Sums of squares for a spin-½ chain with XXZ, XX and Z terms

Each site n ∈ ℤ has a spin ½, with Pauli matrices Xₙ, Yₙ, Zₙ, and

H = Σₙ [XₙXₙ₊₁Zₙ₊₂ + 0.25 XₙXₙ₊₁ + 0.5 Zₙ].

Bound the ground-state energy per site, e, by writing H as a constant plus squares.

Bounds are rounded outwards (lower ones down, upper ones up), but values after ≈ are rounded to the nearest. Gaps come from the printed numbers.

Term by term, e ≥ −1.75. Anticommuting terms do better, with a term shared among its translates where that helps: (0.5X₁X₂Z₃ + 0.5X₂X₃Z₄ + 0.5Z₂)² = 0.75, which leaves 0.25X₁X₂, so e ≥ −√0.75 − 0.25 ≥ −1.117.

A square A†A has a nonnegative mean, and a Pauli string's lies in [−1, 1]. Write ≃ for equality once summed over translates.
A = 12 + 7Z₃ + 2X₃X₄ + 4X₁X₂Z₃ + 6X₂X₃Z₄ + 7X₃X₄Z₅ has A†A = 298 + 168Z₃ + 28Z₅ + 56X₁X₂ + 48X₃X₄ + 96X₁X₂Z₃ + 144X₂X₃Z₄ + 168X₃X₄Z₅ ≃ 298 + 196Z₁ + 104X₁X₂ + 408X₁X₂Z₃.
The summand of H is then ≃ (1/408) A†A − 149/204 + (1/51) Z₁ − (1/204) X₁X₂, so e ≥ −149/204 − 1/51 − 1/204 = −77/102 ≈ −0.7549.

Matrix-product states of bond dimension χ give e ≤ −0.673 (χ = 2), −0.7005 (χ = 4) and −0.7009 (χ = 8 to 32). The best product state found has −0.5980, which puts the correlation energy at about 0.1029. Gaps to −0.7009 below are fractions of that.

A semidefinite program finds the best squares built from all strings, of limited length, in a window of sites, with leftover terms of H bounded by their size:

most factors | most sites spanned | window | strings | e ≥ | gap | time
1 | 1 | 4 | 13 | −1.536 | 812% | 0.03 s
1 | 1 | 12 | 37 | −1.533 | 809% | 0.04 s
2 | 2 | 4 | 40 | −0.803 | 99% | 0.04 s
2 | 2 | 10 | 112 | −0.793 | 90% | 0.2 s
2 | 3 | 6 | 100 | −0.743 | 41% | 0.1 s
3 | 3 | 4 | 112 | −0.803 | 99% | 0.1 s
3 | 3 | 6 | 208 | −0.7075 | 6.4% | 0.9 s
2 | 3 | 10 | 184 | −0.739 | 37% | 0.7 s
3 | 3 | 8 | 304 | −0.7049 | 3.9% | 4 s
3 | 4 | 6 | 397 | −0.7051 | 4.1% | 4 s

So −0.7049 ≤ e ≤ −0.7009. The lower bound comes from the row (3, 3, 8), by a separate certificate that is not printed.

uncertified mean | best row's optimum | trial state
XₙXₙ₊₁Zₙ₊₂ | −0.423 | −0.404
XₙXₙ₊₁ | 0.326 | 0.344
Zₙ | −0.727 | −0.767